Mean-field theory and entanglement in the XXZ model on a triangle with a tail

Each site has a spin ½ with Pauli matrices X, Y, Z, and a string is a product of these. Is the lowest energy of a product of single-site states also a lower bound on the lowest eigenvalue E₀?
  (a) H = −X₁X₂ − Y₁Y₂ − X₁X₃ − Y₁Y₃ − X₂X₃ − Y₂Y₃ − X₃X₄ − Y₃Y₄ + Z₁Z₂ + Z₁Z₃ + Z₂Z₃ + Z₃Z₄
  (b) H = −X₁X₂ − Y₁Y₂ − 2X₁X₃ − 2Y₁Y₃ − 3X₂X₃ − 3Y₂Y₃ − X₃X₄ − Y₃Y₄ + Z₁Z₂ + 3Z₁Z₃ + Z₂Z₃ + Z₃Z₄

Bounds are rounded outwards (lower ones down, upper ones up). Percentages come from the rounded numbers as printed.

(a) Such a product, with Bloch vectors (xᵢ, yᵢ, zᵢ), has the energy E = −x₁x₂ − y₁y₂ − x₁x₃ − y₁y₃ − x₂x₃ − y₂y₃ − x₃x₄ − y₃y₄ + z₁z₂ + z₁z₃ + z₂z₃ + z₃z₄. Each vector has length at most 1, so with one Lagrange multiplier for each site,
  L = 2(x₁² + y₁² + z₁²) + 2(x₂² + y₂² + z₂²) + 3(x₃² + y₃² + z₃²) + (x₄² + y₄² + z₄²) ≤ 8,
and completing the squares gives
  2E + L = (−x₃ + x₄)² + (−y₃ + y₄)² + (z₃ + z₄)² + (1/2)(2x₁ − x₂ − x₃)² + (3/2)(x₂ − x₃)² + (1/2)(2y₁ − y₂ − y₃)² + (3/2)(y₂ − y₃)² + (1/2)(2z₁ + z₂ + z₃)² + (1/6)(3z₂ + z₃)² + (4/3)z₃².
So every product of single-site states, and every mixture of them, has E ≥ −4.

Now allow entanglement, and start from the state with X₁X₂ = Y₁Y₂ = X₃X₄ = Y₃Y₄ = 1. With c = cos θ and s = sin θ, U = exp(iθG/2) has U†PU = cP + i·sPG if P anticommutes with G. Apply U in turn for
  G = Y₁Z₃X₄, c₁ = 15/17, s₁ = −8/17
  G = X₂Z₃Y₄, c₂ = 15/17, s₂ = 8/17
Only products of the fixed strings have nonzero means in the starting state, so ⟨X₁X₂⟩ = ⟨X₃X₄⟩ = c₁ = 15/17, ⟨Y₁Y₂⟩ = ⟨Y₃Y₄⟩ = c₂ = 15/17, ⟨X₁X₃⟩ = c₁s₂ = 120/289, ⟨Y₁Y₃⟩ = −s₁c₂ = 120/289, ⟨X₂X₃⟩ = s₂ = 8/17, ⟨Y₂Y₃⟩ = −s₁ = 8/17, ⟨Z₁Z₂⟩ = ⟨Z₃Z₄⟩ = −c₁c₂ = −225/289, ⟨Z₁Z₃⟩ = 0, ⟨Z₂Z₃⟩ = s₁s₂ = −64/289. This gives ⟨H⟩ = −15/17 − 15/17 − 120/289 − 120/289 − 8/17 − 8/17 − 15/17 − 15/17 − 225/289 − 64/289 − 225/289 = −2046/289 ≤ −7.0795. That is 77% deeper than the bound on products. So mean-field theory gives no lower bound, and every ground state is entangled.

On any set of mutually anticommuting strings P, Σ⟨P⟩² ≤ 1, because the operator Σ⟨P⟩P has the mean Σ⟨P⟩² and squares to that same number. These inequalities can be added with weights. The weighted sets
  1 × {Y₁Y₂, X₂X₃, Z₁Z₃}
  1 × {X₁X₂, Y₁Y₃, Z₂Z₃}
  1 × {Y₁Y₃, X₂X₃, Z₁Z₂}
  1 × {Y₂Y₃, X₃X₄, Z₁Z₃}
  1 × {X₁X₃, Y₂Y₃, Z₃Z₄}
  1 × {X₁X₃, Y₃Y₄, Z₂Z₃}
add up to ⟨X₁X₂⟩² + ⟨Y₁Y₂⟩² + 2⟨X₁X₃⟩² + 2⟨Y₁Y₃⟩² + 2⟨X₂X₃⟩² + 2⟨Y₂Y₃⟩² + ⟨X₃X₄⟩² + ⟨Y₃Y₄⟩² + ⟨Z₁Z₂⟩² + 2⟨Z₁Z₃⟩² + 2⟨Z₂Z₃⟩² + ⟨Z₃Z₄⟩² ≤ 6. By Cauchy–Schwarz, with each squared coupling divided by its coefficient in that sum,
  ⟨H⟩² ≤ 6·(1 + 1 + 1/2 + 1/2 + 1/2 + 1/2 + 1 + 1 + 1 + 1/2 + 1/2 + 1) = 54,
so all states have ⟨H⟩ ≥ −3√6 ≥ −7.3485.

Hence −7.3485 ≤ E₀ ≤ −7.0795, a gap of 3.8% of the trial energy's depth below the spectrum's mean (at 0). Numerically (uncertified) E₀ ≈ −7.1231, so the lower bound has 84% of the slack.

(b) Here E = −x₁x₂ − y₁y₂ − 2x₁x₃ − 2y₁y₃ − 3x₂x₃ − 3y₂y₃ − x₃x₄ − y₃y₄ + z₁z₂ + 3z₁z₃ + z₂z₃ + z₃z₄. With
  L = 3(x₁² + y₁² + z₁²) + 4(x₂² + y₂² + z₂²) + 6(x₃² + y₃² + z₃²) + (x₄² + y₄² + z₄²) ≤ 14,
we have
  2E + L = (−x₃ + x₄)² + (−y₃ + y₄)² + (z₃ + z₄)² + (1/3)(3x₁ − x₂ − 2x₃)² + (11/3)(x₂ − x₃)² + (1/3)(3y₁ − y₂ − 2y₃)² + (11/3)(y₂ − y₃)² + (1/3)(3z₁ + z₂ + 3z₃)² + (11/3)z₂² + 2z₃².
So every product of single-site states has E ≥ −7.

Now allow entanglement, and start from the uniform mixture with Y₁Y₃ = Y₂Y₃ = Y₃Y₄ = 1. Apply U in turn for
  G = Z₁Y₂X₃, c₁ = 21/29, s₁ = 20/29
  G = Y₁X₂Z₃, c₂ = 4/5, s₂ = 3/5
  G = Y₁X₃Z₄, c₃ = 24/25, s₃ = 7/25
Then ⟨X₁X₂⟩ = s₁s₂c₃ = 288/725, ⟨Y₁Y₂⟩ = ⟨Y₃Y₄⟩ = c₁c₂ = 84/145, ⟨X₁X₃⟩ = s₁c₃ = 96/145, ⟨Y₁Y₃⟩ = c₂c₃ = 96/125, ⟨X₂X₃⟩ = s₂ = 3/5, ⟨Y₂Y₃⟩ = c₁c₃ = 504/725, ⟨X₃X₄⟩ = c₁s₃ = 147/725, ⟨Z₁Z₂⟩ = 0, ⟨Z₁Z₃⟩ = −s₁c₂ = −16/29, ⟨Z₂Z₃⟩ = −c₁s₂c₃ = −1512/3625, ⟨Z₃Z₄⟩ = −c₂s₃ = −28/125. This gives ⟨H⟩ = −288/725 − 84/145 − 2·(96/145) − 2·(96/125) − 3·(3/5) − 3·(504/725) − 147/725 − 84/145 + 3·(−16/29) − 1512/3625 − 28/125 ≤ −10.8005. That is 54% deeper than the bound on products, so the ground state is entangled.

The weighted sets
  4 × {Y₁Y₂, X₂X₃, Z₁Z₃}
  2 × {X₁X₂, Y₁Y₃, Z₂Z₃}
  5 × {Y₁Y₃, X₂X₃, Z₁Z₂}
  2 × {X₁X₂, Y₂Y₃, Z₁Z₃}
  4 × {Y₂Y₃, X₃X₄, Z₁Z₃}
  5 × {X₁X₃, Y₂Y₃, Z₃Z₄}
  2 × {X₁X₃, Y₃Y₄, Z₂Z₃}
  2 × {X₂X₃, Y₃Y₄, Z₁Z₃}
add up to 4⟨X₁X₂⟩² + 4⟨Y₁Y₂⟩² + 7⟨X₁X₃⟩² + 7⟨Y₁Y₃⟩² + 11⟨X₂X₃⟩² + 11⟨Y₂Y₃⟩² + 4⟨X₃X₄⟩² + 4⟨Y₃Y₄⟩² + 5⟨Z₁Z₂⟩² + 12⟨Z₁Z₃⟩² + 4⟨Z₂Z₃⟩² + 5⟨Z₃Z₄⟩² ≤ 26. By Cauchy–Schwarz,
  ⟨H⟩² ≤ 26·(1/4 + 1/4 + 4/7 + 4/7 + 9/11 + 9/11 + 1/4 + 1/4 + 1/5 + 9/12 + 1/4 + 1/5) = 51844/385,
so all states have ⟨H⟩ ≥ −11.6043.

Hence −11.6043 ≤ E₀ ≤ −10.8005, a gap of 7.4% of the trial energy's depth below the spectrum's mean (at 0). Numerically E₀ ≈ −11.3907, so the upper bound has 73% of the slack.